Four protons and seven neutrons in the 0h11/2 shell with J = 0 and J = 2 pairing: bounds on the lowest I = 3/2, T = 3/2 level

Four protons and seven neutrons occupy one j = 11/2 orbit, a finite basis of 24 states. In MeV,
H = −n₀ − n₂,
where n_J counts the pairs of angular momentum J = 0, …, 11 (isospin 1 for even J, 0 for odd). Bound E, the lowest of the 298 levels with total spin I = 3/2 and isospin T = 3/2.

Bounds are rounded outwards (lower ones down, upper ones up), and the certificate's collected terms down. Gaps and percentages come from the printed numbers.

⟨H⟩ depends only on the mean n_J ≥ 0, so minimizing it under any conditions that every state obeys bounds E from below. There are 11·10/2 = 55 pairs, so E ≥ 55·(−1) = −55. Written as a sum over pairs, T² fixes Y = n₀ + n₂ + n₄ + n₆ + n₈ + n₁₀ at T(T + 1)/2 + 3·11·9/8 = 39. Likewise I² fixes X = 2 n₁ + 6 n₂ + 12 n₃ + 20 n₄ + 30 n₅ + 42 n₆ + 56 n₇ + 72 n₈ + 90 n₉ + 110 n₁₀ + 132 n₁₁ at I(I + 1) + 11·9·j(j + 1) = 15/4 + 14157/4 = 3543. These sum rules give −27.50, at n₂ ≈ 27.49, n₁₀ ≈ 11.51 and n₁₁ = 16.

The square of the rank-k multipole operator (k = 2, …, 11) can't be negative. Recoupled into pairs, it is G_k = 11 + 2 Σ R_k(J) n_J ≥ 0, with R_k(J) = −12(−1)^J{11/2 11/2 J; 11/2 11/2 k} (a 6j symbol). The isovector one (k ≥ 1) is G′_k = 33 + 2 (Σ_(J even) − 3 Σ_(J odd)) R_k(J) n_J ≥ 0. The SO(5) quasi-spin Casimir gives n₀ = [(11 − v)(19 − v)/4 + t(t + 1) − 15/4]/12 at seniority v and reduced isospin t. State counting allows (v, t) = (3, 3/2), (3, 1/2), (5, 5/2), (5, 3/2) and (5, 1/2), with n₀ = 8/3, 29/12, 13/6, 7/4 and 3/2, and five more, down to 1/6, so 1/6 ≤ n₀ ≤ 8/3.

Of these 23 inequalities the minimum violates eight. Each step imposes the violated one that raises the bound most. Only the closest runners-up are named, and bounds come from the unrounded minima.
1. G₁₁ = 11 − (1352078 n₀ − 1144066 n₁ + 817190 n₂ − 490314 n₃ + 245157 n₄ − 100947 n₅ + 33649 n₆ − 8855 n₇ + 1771 n₈ − 253 n₉ + 23 n₁₀ − n₁₁)/676039 is −22.2 there. Imposing G₁₁ ≥ 0 gives E ≥ −18.82, at n₁ ≈ 6.94, n₂ ≈ 18.82, n₁₀ ≈ 20.18 and n₁₁ ≈ 9.06. In its place, G′₁ (which was −86) would give −20.09, G₃ (which was −17) would give −21.81 and G′₃ (which was −41) would give −23.91.
2. G′₁₁ = 33 − (1352078 n₀ + 3432198 n₁ + 817190 n₂ + 1470942 n₃ + 245157 n₄ + 302841 n₅ + 33649 n₆ + 26565 n₇ + 1771 n₈ + 759 n₉ + 23 n₁₀ + 3 n₁₁)/676039 is −25.0 there. Imposing G′₁₁ ≥ 0 gives E ≥ −13.65, at n₂ ≈ 13.65, n₃ ≈ 6.17, n₅ ≈ 6.85, n₁₀ ≈ 25.35 and n₁₁ ≈ 2.98. In its place, G₃ (which was −31) would give −14.05, G₅ (which was −8.9) would give −17.18 and G′₄ (which was −16) would give −17.44.
3. G₃ = 11 − (6006 n₀ + 4998 n₁ + 3198 n₂ + 1006 n₃ − 1058 n₄ − 2450 n₅ − 2730 n₆ − 1722 n₇ + 294 n₈ + 2358 n₉ + 2574 n₁₀ − 2178 n₁₁)/3003 is −19.6 there. Imposing G₃ ≥ 0 gives E ≥ −13.52, at n₁ ≈ 3.25, n₂ ≈ 13.52, n₅ ≈ 0.0172, n₆ ≈ 2.03, n₈ ≈ 23.45 and n₁₁ ≈ 12.73. In its place, n₀ ≥ 1/6 would give −13.55.
4. G₈ = 11 + (92378 n₀ − 646 n₁ − 47158 n₂ + 4522 n₃ + 36499 n₄ − 15485 n₅ − 25365 n₆ + 36411 n₇ − 22287 n₈ + 7681 n₉ − 1463 n₁₀ + 121 n₁₁)/46189 is −15 there. Imposing G₈ ≥ 0 gives E ≥ −11.86, at n₀ ≈ 1.91, n₁ ≈ 3.22, n₂ ≈ 9.95, n₆ ≈ 13.22, n₇ ≈ 3.90, n₁₀ ≈ 13.92 and n₁₁ ≈ 8.88. In its place, G′₁ (which was −39) would give −12.88.
5. G₅ = 11 − (14586 n₀ + 8466 n₁ − 102 n₂ − 5950 n₃ − 5695 n₄ − 307 n₅ + 4953 n₆ + 4269 n₇ − 2445 n₈ − 5625 n₉ + 4851 n₁₀ − 1089 n₁₁)/7293 is −15.6 there. Imposing G₅ ≥ 0 gives E ≥ −11.60, at n₁ ≈ 3.24, n₂ ≈ 11.59, n₄ ≈ 5.86, n₆ ≈ 7.19, n₇ ≈ 1.89, n₈ ≈ 1.92, n₁₀ ≈ 12.43 and n₁₁ ≈ 10.88. In its place, G′₁ (which was −6.2) would give −11.75.
6. G′₁ = 33 − (286 n₀ − 834 n₁ + 262 n₂ − 714 n₃ + 206 n₄ − 498 n₅ + 118 n₆ − 186 n₇ − 2 n₈ + 222 n₉ − 154 n₁₀ + 726 n₁₁)/143 is −23.1 there. Imposing G′₁ ≥ 0 gives E ≥ −11.15, at n₁ ≈ 0.904, n₂ ≈ 11.15, n₃ ≈ 3.79, n₄ ≈ 3.92, n₆ ≈ 8.48, n₇ ≈ 2.60, n₁₀ ≈ 15.45 and n₁₁ ≈ 8.70. In its place, G′₂ (which was −5.6) would give −11.46.
7. Imposing n₀ ≥ 1/6 gives E ≥ −11.14, at n₀ = 1/6, n₁ ≈ 0.804, n₂ ≈ 10.97, n₃ ≈ 4.12, n₄ ≈ 3.74, n₆ ≈ 8.72, n₇ ≈ 2.25, n₁₀ ≈ 15.40 and n₁₁ ≈ 8.82.
Now all 23 hold, and G′₁₁ is no longer tight. For a certificate, subtract the conditions with rounded multipliers, collect terms, and give all 55 pairs the lowest coefficient:
H ≥ H − 0.3886 G₁₁ − 0.1916 G₃ − 0.1753 G₈ − 0.04604 G₅ − 0.02054 G′₁ − 0.07003 (n₀ − 1/6) − 0.2813 (Y − 39) − 0.002775 (X − 3543)
≥ 11.3194 − 0.4084 n₀ − 0.4082 n₁ − 0.4083 n₂ − 0.4083 n₃ − 0.4083 n₄ − 0.3123 n₅ − 0.4083 n₆ − 0.4084 n₇ − 0.3925 n₈ − 0.1323 n₉ − 0.4083 n₁₀ − 0.4084 n₁₁
≥ 11.3194 − 55·0.4084 ≥ −11.15. The unrounded certificate, which isn't printed, proves the stronger −11.14.
Leaving out one group at a time, the linear program falls to −20.00 without the odd-rank G_k, to −12.18 without the even-rank G_k, to −11.68 without the G′_k and to −11.15 without seniority.

Trial states in this sector bound E from above. One of greatest G₂, with n_J ≈ 1.19, 1.11, 5.05, 1.78, 7.37, 2.40, 6.72, 1.73, 6.35, 2.58, 12.32, 6.41, gives E ≤ −6.23. The best I = 3/2, T = 3/2 vector in 17,714 determinants (3 s), with n_J ≈ 0.71, 0.85, 6.61, 1.68, 5.27, 2.26, 6.96, 2.54, 7.32, 3.12, 12.12, 5.55, gives E ≤ −7.32. The best vector's excess of 3.83 MeV over −11.15 comes from the certificate's terms (multiplier times value in the unrounded state), led by 0.3886·2.35 for G₁₁ (24%), 0.2761·3.12 for n₉ (22%), 0.1753·4.01 for G₈ (18%), 0.1916·2.51 for G₃ (13%) and 0.04604·5.68 for G₅ (7%).

For O of the form a†a†a† (T1) or a†a†a (T2), the three-body terms of O†O + OO† ≥ 0 cancel, which leaves 61 matrix conditions on the n_J, of size ≤ 12. Step 7 violates 41, above all T2 at rank 7/2 and isospin 1/2. That one implies −3 n₀ + 9 n₁ + 6 n₂ + 12 n₃ + 21 n₄ − 2 n₅ + 6 n₆ − 12 n₇ + 18 n₈ + 95 n₉ − 24 n₁₀ − 23 n₁₁ ≥ 0, where step 7 has −347, and this cut alone gives −10.72. With all 61, a minimum (uncertified) has n_J ≈ 0.82, 1.10, 7.52, 1.99, 4.88, 1.65, 7.29, 2.13, 6.29, 2.40, 12.20, 6.73.
conditions | E ≥ | gap | time
sum rules | −27.50 | 535% | <1 ms
linear program | −11.14 | 101% | 4 ms
+ T1 | −10.23 | 77% | 30 ms
+ T2 | −8.35 | 27% | 80 ms
Gaps to the upper bound are shares of the 3.77 MeV of binding below −3.55, the mean energy of all T = 3/2 states. So −8.35 ≤ E ≤ −7.32 MeV, with the lower bound from the T2 row, whose own certificate isn't printed.

Nearby spins have these numbers of levels, two lower bounds and upper bound.
I | levels | linear program | + T1, T2 | E ≤
1/2 | 151 | −11.15 | −8.29 | −7.24
3/2 | 298 | −11.14 | −8.35 | −7.32
5/2 | 433 | −11.13 | −8.39 | −7.30
7/2 | 556 | −11.11 | −8.37 | −7.36
9/2 | 659 | −11.08 | −8.33 | −7.33
11/2 | 744 | −11.05 | −8.28 | −7.20
13/2 | 804 | −11.01 | −8.22 | −7.09
15/2 | 845 | −10.97 | −8.15 | −7.05
The lowest T = 3/2 level lies at or below −7.36. Run on all 34 possible spins, listed or not, the linear program leaves I ≤ 51/2 for it, the least bound among the rest being −7.19 at I = 53/2. Adding T1 and T2 leaves I ≤ 27/2, the least bound among the rest being −7.35 at I = 29/2.